Bosons with frustrated hopping on the maple-leaf lattice at filling 1/2

Each site of the infinite maple-leaf lattice (the 3.3.3.3.6 tiling, whose bonds form disjoint hexagons, disjoint triangles and dimers) holds any number of bosons, n = b†b. A site has 2 hexagon bonds, 2 triangle bonds and 1 dimer bond.
H = Σ_hexagon K_ij + ½ Σ_triangle K_ij + 3 Σ_dimer K_ij + Σ u_i, with K_ij = b_i†b_j + h.c. and u = 30n(n − 1).
Bound e, the lowest energy per site at mean density ⟨n⟩ = 1/2.

Bounds and percentage ranges are rounded outwards (lower ends down, upper ends up). Gaps and other percentages come from the printed numbers.

Anderson's bound writes H as a sum of overlapping cluster Hamiltonians h, each at least its lowest level. Single bonds need no chemical potential here. Each h conserves N = Σ n, so small N can be diagonalized (levels at or near the minimum are rounded down, to certified floors). For the tail of large N, h is bounded by a sum of one-site floors, since ±K_ij ≤ n_i + n_j.
A hexagon bond has h = K₁₂ + (1/6)(u₁ + u₂). On |0, 2⟩, |1, 1⟩, |2, 0⟩ it is [10, √2, 0; √2, 0, √2; 0, √2, 10]. For N = 0…2 the lowest levels are 0, −1.0001, −0.385. For whole n the floor is 5n² − 6n ≥ 9n − 10 on each end, so h ≥ 9N − 20, which is at least 7 from N = 3 on.
A triangle bond has 1/2 times the h of a hexagon bond.
A dimer bond has 3 times the h of a hexagon bond.
So e ≥ −1.0001 − 0.5001 + 1/2 × (−3.0003) ≥ −3.001.

For the star of bonds around a site, let h be 0.52u + 0.46n at the centre, plus the mean of 0.18u + 0.1n + K over its 2 hexagon neighbours, plus the mean of 0.08u + 0.04n + 0.5K over its 2 triangle neighbours, plus 0.22u + 0.27n + 1.5K for its dimer neighbour. For N = 0…7 the lowest levels are 0, −1.363, −1.592, −1.6528, −1.598, −1.375, 0.002, 2.373. For whole n the floor is 15.6n² − 18.14n ≥ 3n − 5.54 on the centre, 2.7n² − 3.15n ≥ 3n − 3.45 on each of 2 tips, 1.2n² − 1.43n ≥ 3n − 4.06 on each of 2 tips and 6.6n² − 7.83n ≥ 3n − 4.23 on one tip, so h ≥ 3N − 24.79, which is at least −0.79 from N = 8 on. The stars add up to H with u replaced by u + 0.87n, so e ≥ −0.435 − 1.6528 ≥ −2.088.

Trial states bound e from above. The best Gutzwiller product of one-site states that was found has probabilities P(0), P(1), … ≈ 0.501, 0.498, 0.001, <0.001, … with |⟨b⟩| = 0.53; its phases are optimized over a 6-site cell. From its unrounded amplitudes, on-site energy 0.07 and hopping −1.1385 give e ≤ −1.068. Products of clusters of 2 sites, holding all the dimer bonds, give −1.499. Those of 4 sites, holding 1/4 of the hexagon bonds, 1/4 of the triangle bonds and all the dimer bonds, give −1.509.

In the table, a cluster's bonds first have equal weights within a class, each with its share of its ends. Then each u, n and bond gets its own weight. The chemical potential is optimized for every entry. Sectors up to the listed N (lower for a row's smaller clusters) are certified one by one. A star's rim is the bonds among its tips. An asterisk means that the tail's floor is reached, so a higher N could do better. Gaps from the reweighted bounds to −1.509 are relative to T = 1.51, the size of the hopping energy in the cluster product.
clusters | sites | N ≤ | states in the largest sector | e ≥ (equal) | e ≥ (reweighted) | gap | seconds
bonds | 2, 2, 2 | 24 | 25 | −3.001 | −3.001 | 99% | 0.3
pairs of adjacent bonds of one class + dimer bonds | 3, 3, 2 | 5 | 21 | −2.630 | −2.597 | 72% | 0.2
triangles | 3, 3 | 5 | 21 | −1.972 | −1.629 | 7.9% | 0.1
two triangles on one bond | 4, 4 | 6 | 84 | −1.887 | −1.629* | 7.9% | 0.5
stars | 6 | 9 | 2002 | −2.089 | −2.088 | 38% | 11
stars with their rims | 6 | 9 | 2002 | −1.684 | −1.577 | 4.5% | 8

Once averaged over the lattice's symmetries, a state has the same ⟨n⟩, ⟨u⟩ and ⟨K⟩ throughout each class, and reweighting exploits that. The optimum of the equally weighted stars with their rims has these uncertified averages:
part | averages | its best share of the class's u or K
α: 1 site of degree 5 | ⟨n⟩ = 0.49, ⟨u⟩ = 0.040 | 0.48
β: 1 site of degree 2 | ⟨n⟩ = 0.52, ⟨u⟩ = 0.014 | 0.06
γ: 1 site of degree 3 | ⟨n⟩ = 0.50, ⟨u⟩ = 0.010 | 0.01
δ: 1 site of degree 3 | ⟨n⟩ = 0.51, ⟨u⟩ = 0.058 | 0.22
ε: 1 site of degree 3 | ⟨n⟩ = 0.48, ⟨u⟩ = 0.017 | 0.02
ζ: 1 site of degree 2 | ⟨n⟩ = 0.50, ⟨u⟩ = 0.034 | 0.21
1 hexagon bond α–β | ⟨K⟩ = −0.68 | 0.43
1 triangle bond α–γ | ⟨K⟩ = 0.11 | 0.04
1 dimer bond α–δ | ⟨K⟩ = −0.80 | 0.87
1 triangle bond α–ε | ⟨K⟩ = 0.48 | 0.36
1 hexagon bond α–ζ | ⟨K⟩ = −0.16 | 0.34
1 triangle bond β–δ | ⟨K⟩ = 0.51 | 0.57
1 triangle bond γ–ε | ⟨K⟩ = −0.06 | 0.03
1 dimer bond γ–ζ | ⟨K⟩ = −0.99 | 0.13
1 hexagon bond δ–ε | ⟨K⟩ = −0.68 | 0.23
After reweighting, ⟨u⟩ = 0.026 to 0.027 on sites, ⟨K⟩ = −0.32 on hexagon bonds, ⟨K⟩ = 0.30 on triangle bonds and ⟨K⟩ = −0.95 on dimer bonds. Leaving the weights of n, of u or of the bonds unoptimized gives −1.579, −1.583 or −1.683. With all weights free, also making equivalent sites agree on every P(n) up to n = 4 adds nothing visible. At the reweighted optimum (−1.577) the 6-site cluster has N = 3, and P(n) ≈ 0.501, 0.499, <0.001, … on a site of degree 5, against 0.500, 0.500, <0.001, … in the cluster product. Thus −1.577 ≤ e ≤ −1.509, and the Gutzwiller bound is too high by 29% to 34% of T.

With the hopping scaled by s, using reweighted stars with their rims:
s | e ≥ | Gutzwiller e ≤ | its largest |⟨b⟩|
1/4 | −0.390 | −0.254 | 0.51
1/2 | −0.783 | −0.516 | 0.52
3/4 | −1.178 | −0.788 | 0.53
5/4 | −2.008 (limited by the tail) | −1.357 | 0.54
3/2 | −2.390 (limited by the tail) | −1.655 | 0.55
2 | −3.199 (limited by the tail) | −2.277 | 0.57
As e is concave in s, the true hopping energy at s = 1 is at least (−3.199 + 1.509)/1 = −1.69 and at most (−1.509 + 0.39)/0.75 = −1.492.